Bounds on the lowest ²Σ⁺ and ⁴Σ⁺ levels of LiH₅⁵⁺ (line, R = 1.5 bohr)

Three electrons move in the continuum around fixed nuclei: H(1), H(2), Li, H(3), H(4) and H(5) lie on a line in that order, with spacing R, where R = 1.5. In atomic units Ĥ = h₁ + h₂ + h₃ + 1/r₁₂ + 1/r₁₃ + 1/r₂₃, with h = −∇²/2 − 1/r_H(1) − 1/r_H(2) − 3/r_Li − 1/r_H(3) − 1/r_H(4) − 1/r_H(5). Energies omit the nuclear repulsion, 3·1/1.5 + 2·3/1.5 + 2·1/3 + 2·3/3 + 2·1/4.5 + 3/4.5 + 2·1/6 + 1/7.5 ≈ 10.244. The point group is C∞v, of whose rotations about the z axis only multiples of 45° are used to sort the states. In each of the sectors ²Σ⁺ (totally symmetric) and ⁴Σ⁺, the levels are E₀ ≤ E₁ ≤ …, with each multiplet counted once. Enclose E₀.

Bounds are rounded outwards (lower ones and ρ down, upper ones up). Percentage gaps come from the printed numbers.

The simplest bound unites the centres. With the hydrogen-like g_A = −∇²/2 − 8/r_A, h = (1/8)g_H(1) + (1/8)g_H(2) + (3/8)g_Li + (1/8)g_H(3) + (1/8)g_H(4) + (1/8)g_H(5), so dropping the repulsion and filling each g's shells gives at least −72 for doublets (1s² 2s) and −48 for quartets (1s 2s 2p). The states of h below −1.44 are counted by the eigenvalues above 1 of its Birman–Schwinger kernel. Expanding that in 3036 Sturmians, with a bound on the rest, shows that eigenvalue number 25 is at most 0.994, so there are only 24: 10×σ + 5×π + 2×δ. Gaussian orbitals |i⟩ approximate those, and 4×σ + π more allow for correlation. Bounds on their residuals prove h ≥ Σ eᵢ|i⟩⟨i| − 1.44(1 − P), where P projects on all 30. These are the main ones used below, with their radius about the centre of charge, their mean inverse distance from each kind of centre (which shows where they sit) and their e:

orbital | √⟨r²⟩ | ⟨1/r_H(1)⟩ | ⟨1/r_H(2)⟩ | ⟨1/r_Li⟩ | ⟨1/r_H(3)⟩ | ⟨1/r_H(4)⟩ | ⟨1/r_H(5)⟩ | e
1σ | 0.804 | 0.33 | 0.67 | 3.00 | 0.67 | 0.33 | 0.22 | −6.739
2σ | 1.56 | 0.32 | 0.64 | 0.76 | 1.14 | 0.55 | 0.29 | −3.776
3σ | 2.15 | 0.52 | 1.08 | 0.78 | 0.59 | 0.40 | 0.23 | −3.471
1π | 1.59 | 0.32 | 0.54 | 0.87 | 0.57 | 0.33 | 0.22 | −3.047
4σ | 2.7 | 0.21 | 0.29 | 0.50 | 0.63 | 1.09 | 0.67 | −2.883
5σ | 2.8 | 0.82 | 0.63 | 0.62 | 0.38 | 0.24 | 0.18 | −2.518
1δ | 2.5 | 0.27 | 0.39 | 0.49 | 0.42 | 0.30 | 0.22 | −1.964

Without repulsion a configuration has its bare energy, the sum of its e. Bazley's projection restores part of the repulsion: by Cauchy–Schwarz, 1/r₁₂ is at least the operator that is (Q r₁₂ Q)⁻¹ on a set Q of orbital pairs and 0 elsewhere. One use of it is to split Ĥ into pairs, as half the sum of hᵢ + hⱼ + 2/rᵢⱼ. Each term is then above −9.376 (³Σ⁺) as a triplet and −10.519 (¹Σ⁺) as a singlet. That gives (3/4)(−9.376 − 10.519) ≥ −14.922 for doublets, which have on average 3/2 pairs of each kind, and (3/2)(−9.376) ≥ −14.064 for quartets, whose three pairs are all triplets. With the three projected repulsions kept together, a state with an electron outside P is only known to lie above the other two electrons' bound plus that electron's −1.44. That is a ceiling on the bounds, at −11.910 − 1.44 = −13.350 for doublets and −9.896 − 1.44 = −11.336 for quartets. With all pairs in Q, the sectors with the lowest bounds are:

sector | lowest configuration | bare | configurations | E₀ ≥
²Σ⁺ | (1σ)² 2σ | −6.739 − 6.739 − 3.776 = −17.254 | 1542 | −14.538
²Π | (1σ)² 1π | −6.739 − 6.739 − 3.047 = −16.525 | 1776 | −13.647
²Δ | (1σ)² 1δ | −6.739 − 6.739 − 1.964 = −15.442 | 1050 | ceiling
⁴Σ⁺ | 1σ 2σ 3σ | −6.739 − 3.776 − 3.471 = −13.986 | 618 | −12.485
⁴Π | 1σ 2σ 1π | −6.739 − 3.776 − 3.047 = −13.562 | 828 | −11.816
⁴Σ⁻ | 1σ (1π)² | −6.739 − 3.047 − 3.047 = −12.833 | 366 | ceiling
⁴Δ | 1σ 2σ 1δ | −6.739 − 3.776 − 1.964 = −12.479 | 466 | ceiling
⁴Φ | 1σ 1π 1δ | −6.739 − 3.047 − 1.964 = −11.750 | 200 | ceiling

The next bare energies in ²Σ⁺ are (1σ)² 3σ at −16.949, (1σ)² 4σ at −16.361 and (1σ)² 5σ at −15.996. The next bare energies in ⁴Σ⁺ are 1σ 2σ 4σ at −13.398, 1σ 3σ 4σ at −13.093 and 1σ 2σ 5σ at −13.033. With Q limited to pairs of the lowest orbitals (190 s in all), the ceiling and the first two levels' bounds are:

orbitals | ²Σ⁺ ceiling | E₀ ≥ | E₁ ≥ | ⁴Σ⁺ ceiling | E₀ ≥ | E₁ ≥
2 | −13.545 | −15.577 | −14.989 | −11.651 | −13.408 | −13.095
3 | −13.516 | −14.960 | −14.692 | −11.373 | −12.817 | −12.560
5 | −13.511 | −14.955 | −14.687 | −11.373 | −12.817 | −12.560
7 | −13.485 | −14.689 | −14.420 | −11.357 | −12.532 | −12.217
11 | −13.479 | −14.676 | −14.406 | −11.350 | −12.516 | −12.023
18 | −13.475 | −14.670 | −14.400 | −11.349 | −12.513 | −12.020
24 | −13.466 | −14.660 | −14.387 | −11.346 | −12.507 | −12.011
27 | −13.430 | −14.621 | −14.347 | −11.343 | −12.501 | −12.004
30 | −13.350 | −14.538 | −14.257 | −11.336 | −12.485 | −11.987

For a normalized ψ of K symmetrized correlated Gaussians, λ = ⟨Ĥ⟩ is an upper bound and r = (Ĥ − λ)ψ is the residual. If λ < ρ ≤ E₁, then (Ĥ − E₀)(Ĥ − ρ) ≥ 0, which gives Temple's E₀ ≥ λ − ‖r‖²/(ρ − λ). Even with half its kinetic energy, h is certified to stay above −14. So with T the electrons' kinetic energy and any s > 0, Ĥ + c ≥ (T + s)/2 for c = 42 + s/2. Dividing the product by Ĥ + c discounts the residual's short wavelengths, and gives the weighted bound E₀ ≥ λ − μ(ρ + c)/(ρ − λ) for a certified μ ≥ 2⟨r|(T + s)⁻¹|r⟩. Both norms are rounded up far enough to cover the rounding of λ.

²Σ⁺ has ρ = −14.257, s = 10 and c = 47:

K | λ | ‖r‖² | μ | Temple's bound | weighted bound | seconds
2 | −13.748 | 37.0 | 0.422 | no bound | no bound | 0.2
4 | −13.906 | 26.3 | 0.192 | no bound | no bound | 0.5
8 | −13.994 | 19.9 | 0.103 | no bound | no bound | 1.1
16 | −14.274 | 18.6 | 0.107 | −1108.4 | −220.363 | 3.1
32 | −14.331 | 11.1 | 0.0303 | −164.4 | −27.738 | 8.3
64 | −14.345 | 6.50 | 0.0113 | −88.3 | −18.550 | 28
128 | −14.350 | 3.49 | 0.00326 | −51.9 | −15.498 | 95

In the last row ρ − λ = 0.093, so the weighted bound subtracts 0.00326·32.743/0.093 ≤ 1.148.

⁴Σ⁺ has ρ = −11.987, s = 10 and c = 47:

K | λ | ‖r‖² | μ | Temple's bound | weighted bound | seconds
2 | −12.050 | 25.9 | 0.387 | −423.2 | −227.130 | 0.2
4 | −12.193 | 18.4 | 0.172 | −101.6 | −41.428 | 0.5
8 | −12.312 | 14.1 | 0.118 | −55.7 | −25.025 | 1.1
16 | −12.384 | 9.95 | 0.0756 | −37.5 | −19.052 | 2.9
32 | −12.423 | 8.35 | 0.0335 | −31.6 | −15.114 | 7.6
64 | −12.439 | 5.42 | 0.0138 | −24.5 | −13.508 | 27
128 | −12.446 | 2.66 | 0.00420 | −18.25 | −12.767 | 95

In the last row ρ − λ = 0.459, so the weighted bound subtracts 0.00420·35.013/0.459 ≤ 0.321.

Here are the lower bounds together. In brackets is each one's gap to the best upper bound, relative to the ionization energy (the ion's ground energy, from a separate trial function, less this level's upper bound: −11.740 + 14.350 = 2.610 for ²Σ⁺) and the mean electron repulsion (1.372 for ⁴Σ⁺).

method | ²Σ⁺ | ⁴Σ⁺
united centres | −72 (2209%) | −48 (2591%)
bare | −17.254 (111%) | −13.986 (112%)
pairs | −14.922 (22%) | −14.064 (118%)
Bazley, 30 orbitals | −14.538 (7.2%) | −12.485 (2.8%)
Temple | −51.9 (1439%) | −18.25 (423%)
weighted | −15.498 (44%) | −12.767 (23%)
E₀ ∈ | [−14.538, −14.350] | [−12.485, −12.446]

⁴Σ⁺ − ²Σ⁺ is in [1.865, 2.092], and the first row whose bound on ⁴Σ⁺ proves that order is "bare". Adding at least 10.244 for the centres puts ²Σ⁺ above −4.294, at least 3.428 above separated ground-state Li⁺ + H + H⁺ + H⁺ + H⁺ + H⁺ (at most −(3 − 5/16)² − 1/2 ≤ −7.722, by a screened 1s² trial function). Adding at least 10.244 for the centres puts ⁴Σ⁺ above −2.241, at least 3.259 above separated ground-state Li²⁺ + H + H + H⁺ + H⁺ + H⁺ (−9/2 − 1/2 − 1/2 = −5.5). The lowest doublet is ²Σ⁺, as the same methods give ²Π ≥ −13.647 and at least −13.350 in every other sector. The lowest quartet is ⁴Σ⁺, as the same methods give ⁴Π ≥ −11.816 and at least −11.336 in every other sector. The last trial functions have these means, which are not bounds (Σ runs over the electrons or their pairs, and equivalent centres are averaged):

state | kinetic energy | r₁₂ | Σ1/rᵢⱼ | Σ1/r_H(1) | Σ1/r_H(2) | Σ1/r_Li | Σ1/r_H(3) | Σ1/r_H(4) | Σ1/r_H(5)
²Σ⁺ | 8.150 | 2.00 | 2.476 | 0.887 | 1.692 | 5.825 | 2.346 | 1.645 | 0.933
⁴Σ⁺ | 6.777 | 2.73 | 1.372 | 1.268 | 2.266 | 4.187 | 2.174 | 1.488 | 0.838